One electron on the bare nuclei of C₃H₃OP (SMILES C#CC(=O)P)

The 8 nuclei of C₃H₃OP are fixed by this idealized Z-matrix, in bohr and degrees:
C1
C2 C1 2.25
C3 C2 2.7 C1 180
O4 C3 2.3 C2 123
P5 C3 3.45 C2 119 O4 180
H6 C1 2 C2 180
H7 P5 2.65 C3 97 C2 170
H8 P5 2.65 C3 97 C2 75
One nonrelativistic electron in ℝ³ has H = −½Δ − Σ Zᵢ/rᵢ in atomic units. We enclose the deepest levels of this ion, C₃H₃OP⁴³⁺.

Bounds are rounded outwards (lower ones down, upper ones up). Percentages come from the printed numbers.

Near a nucleus Z, the other 7 attract by Φ + U₁ + U₂ + …, where the multipole Uₗ has the angular mean square (Mₗrˡ)²/(2l+1), so M₁ is the field. Its 1s level should be near e = −Z²/2 − Φ. Distances are shown rounded, but all sums use them unrounded.
O4: Φ = 6/6.50 + 6/4.40 + 6/2.3 + 15/4.96 + 1/8.43 + 1/4.91 + 1/6.11 ≈ 8.404, so e ≈ −40.404. The fields, 1.1 from C3, 0.61 from P5, 0.31 from C2, 0.14 from C1 and 3 more, combine to M₁ = 2.04; M₂ = 0.602 and M₃ = 0.221.
P5: Φ = 6/7.28 + 6/5.31 + 6/3.45 + 8/4.96 + 1/9.14 + 2×1/2.65 ≈ 6.169, so e ≈ −118.669. The fields, 0.50 from C3, 0.32 from O4, 0.21 from C2, 0.14 from H7 and 3 more, combine to M₁ = 1.07; M₂ = 0.182 and M₃ = 0.067.

Cutting space into disjoint balls and their exterior, with Neumann conditions, lowers every level. For a nucleus alone in a ball of radius d, the slopes of hydrogen's regular s and p solutions at Zd give floors, in units of Z²: P (d = 1) has its first two levels above −0.501×225 and −0.126×225; O (d = 1) has its first two levels above −0.501×64 and −0.159×64; C (d = 0.7) has no level under −0.522×36; H (d = 0.6) has no level under −2.557. In P5's ball the others attract by at most Σ Z/(distance − 1) ≈ 6/6.28 + 6/4.31 + 6/2.45 + 8/3.96 + 1/8.14 + 2×1/1.65, which rounds up to 8.2. The exterior's potential is harmonic, so it is lowest on some ball's surface. For each ball, here are that attraction, the floors under its first two levels, and the floor under the potential on its surface.
ball | others | first | second | surface
C1 | 10.0 | −28.8 | – | −18.6
C2 | 13.0 | −31.8 | – | −21.6
C3 | 15.6 | −34.4 | – | −24.2
O4 | 11.9 | −44.0 | −22.1 | −19.9
P5 | 8.2 | −121.0 | −36.6 | −23.2
H7 (the worst H) | 12.7 | −15.3 | – | −14.4
So at most 2 levels lie under ρ = −36.6, set by P5's second level, and the ground energy is at least −121, against −968 for the united atom. The balls tried give no ρ a full hartree above the 1s levels of C, so those aren't enclosed.

With that count, Temple's lower bound lies about σ²/(−36.6 − e) under the energy of a trial function with variance σ². A plain 1s has σ² ≈ M₁²/Z² + 9M₂²/2Z⁴ + 45M₃²/Z⁶. The factor 1 + Σ Uₗ(1/(lZ²) + r/((l+1)Z)), over l ≤ L, cancels those multipoles and gains about 9M₁²/4Z⁴ + 15M₂²/2Z⁶ + 525M₃²/8Z⁸.
O4: σ² ≈ 2.04²/64 + 0.602²/910 + 0.221²/5825 ≈ 0.065, and with every remainder bounded it is at most 0.066, costing 0.066/3.80 = 0.017. Polarizing gains 0.0023 + 1.0×10⁻⁵ + 1.9×10⁻⁷, and leaves σ² ≤ 0.00062, 5.6×10⁻⁵, 4.3×10⁻⁵ for L = 1, 2, 3.
P5: σ² ≈ 1.07²/225 + 0.182²/11250 + 0.067²/253125 ≈ 0.0051, and with every remainder bounded it is at most 0.0051, costing 0.0051/82.1 = 6.2×10⁻⁵. Polarizing gains 5.1×10⁻⁵ + 2.2×10⁻⁸ + 1.1×10⁻¹⁰, and leaves σ² ≤ 3.3×10⁻⁶, 3.8×10⁻⁸, 1.9×10⁻⁸ for L = 1, 2, 3.

Lehmann's method treats the 2 functions together: if (H−λ)(H−ρ) is negative on the span of m of them, m levels lie between λ and ρ. Terms between sites are bounded by Cauchy–Schwarz. This and Ritz's upper bounds take 0.2 s of interval arithmetic. The table has each level's enclosure without polarization, its widths before rounding as L grows, and the best enclosure.
level | near | L=0 | widths at L=1, 2, 3 | best | width/Φ
1 | P5 | [−118.668744, −118.668680] | 4×10⁻⁸, 4×10⁻¹⁰, 2×10⁻¹⁰ | [−118.668731777, −118.668731776] | 2×10⁻⁸%
2 | O4 | [−40.422, −40.404] | 0.0002, 1×10⁻⁵, 1×10⁻⁵ | [−40.406655, −40.406644] | 0.0001%

To more digits O4's e is in [−40.4043341, −40.4043340], so level 2 lies between 0.00230 and 0.00233 below it. The balls' −121 was 2.0% too low.